Thermal correlation of the spin-½ XXZ model on the chain at T = 20

The infinite chain has a site at each integer. Bonds join sites that differ by 1. Each site has Pauli matrices X, Y, Z, and H is the sum of XᵢXⱼ + YᵢYⱼ + 4 ZᵢZⱼ over bonds. Bound ⟨Z₁Z₂⟩, where spin 1 is on the site at 0 and spin 2 is on the site at 1, in any equilibrium state at temperature T = 20 that has all of H's symmetries.

Bounds are rounded outwards (lower ones down, upper ones up), unless marked "about". Gaps come from the printed numbers.

In equilibrium no local operator a can lower the free energy, which gives the energy–entropy balance ⟨a†[H,a]⟩/T ≥ ⟨a†a⟩ ln(⟨a†a⟩/⟨aa†⟩). The right side is convex, and so at least its tangent (1 + t)⟨a†a⟩ − c⟨aa†⟩ whenever c ≥ eᵗ.

Let spins 3 and 4 be those at positions −1 and 2. Then [H, X₁] = −2iZ₁Y₂ − 2iZ₁Y₃ + 8iY₁Z₂ + 8iY₁Z₃ and [H, Z₁] = −2iY₁X₂ − 2iY₁X₃ + 2iX₁Y₂ + 2iX₁Y₃, and so on. Symmetry, with complex conjugation, reduces the averages needed below to m₁ = ⟨Z₁Z₂⟩, m₂ = ⟨X₁X₂⟩, m₃ = ⟨Z₂Z₃⟩ and m₄ = ⟨X₂X₃⟩. Each inequality is scaled to whole numbers.

For a lower bound:
a = X₁X₂ − Y₁Y₂ has ⟨a†a⟩ = 2 + 2m₁, ⟨aa†⟩ = 2 + 2m₁ and ⟨a†[H,a]⟩ = −32m₁ − 8m₂ − 32m₃, and with t = 0, c = 1 gives −4m₁ − m₂ − 4m₃ ≥ 0.
a = X₂ + X₁ + iY₁Z₂ + iZ₁Y₂ has ⟨a†a⟩ = 4 − 4m₁ + 8m₂, ⟨aa†⟩ = 4 + 4m₁ and ⟨a†[H,a]⟩ = 24 − 56m₁ + 32m₂ + 32m₃ − 16m₄, and with t = 1/2, c = 5/3 gives 7 + 37m₁ − 39m₂ + 6m₃ − 3m₄ ≥ 0.
a = X₂ − X₁ − iY₁Z₂ + iZ₁Y₂ has ⟨a†a⟩ = 4 − 4m₁ − 8m₂, ⟨aa†⟩ = 4 + 4m₁ and ⟨a†[H,a]⟩ = 40 − 72m₁ − 96m₂ + 32m₃ + 16m₄, and with t = 1, c = 11/4 gives 25 + 77m₁ + 56m₂ + 8m₃ + 4m₄ ≥ 0.
Added with weights 11, 4, 3, these make 103 + 335m₁ + m₂ + 4m₃ ≥ 0. As no m exceeds 1 in size, m₁ ≥ −108/335, about −0.322.

For an upper bound:
a = X₁X₂ + Y₁Y₂ has ⟨a†a⟩ = 2 − 2m₁, ⟨aa†⟩ = 2 − 2m₁ and ⟨a†[H,a]⟩ = −32m₁ − 8m₂ + 32m₃, and with t = 0, c = 1 gives −4m₁ − m₂ + 4m₃ ≥ 0.
a = X₂ + X₁ − iY₁Z₂ − iZ₁Y₂ has ⟨a†a⟩ = 4 + 4m₁, ⟨aa†⟩ = 4 − 4m₁ + 8m₂ and ⟨a†[H,a]⟩ = −24 − 56m₁ − 16m₂ − 32m₃, and with t = −1/8, c = 23/26 gives −151 − 1279m₁ + 816m₂ − 208m₃ ≥ 0.
a = X₂ − X₁ + iY₁Z₂ − iZ₁Y₂ has ⟨a†a⟩ = 4 + 4m₁, ⟨aa†⟩ = 4 − 4m₁ − 8m₂ and ⟨a†[H,a]⟩ = −40 − 72m₁ − 16m₂ − 32m₃, and with t = −1/4, c = 11/14 gives −65 − 341m₁ − 248m₂ − 56m₃ ≥ 0.
Added with weights 90, 1, 3, these make −346 − 2662m₁ − 18m₂ − 16m₃ ≥ 0. As no m exceeds 1 in size, m₁ ≤ −156/1331, about −0.117.

Imposing this for every a on k connected sites, at 12 equally spaced t up to ±0.6875, with stationarity and positive density matrices on k + 1 sites, is a semidefinite program. Gaps are relative to the size of a 14-site cluster's uncertified −0.20.
k | shapes of k sites | unknown averages | m₁ ≥ | m₁ ≤ | gap | time
1 | 1 | 2 | −1.000 | 0.114 | 557% | 0.2 s
2 | 1 | 4 | −0.294 | −0.130 | 82% | 0.09 s
3 | 1 | 15 | −0.224 | −0.178 | 23% | 0.3 s
4 | 1 | 37 | −0.209 | −0.191 | 9.0% | 7 s

At k = 4, the range is [−0.965, 1.000] without the balance inequalities, [−0.403, −0.191] with only the negative t, [−0.209, −0.143] with only the positive t, and [−0.215, −0.187] with four t up to ±0.5625. Leaving out stationarity gives [−0.209, −0.189]. At other temperatures, with the t spaced to suit, it is [−0.051, −0.049] at T = 80, [−0.102, −0.099] at T = 40, [−0.438, −0.337] at T = 10 and [−0.826, −0.466] at T = 5.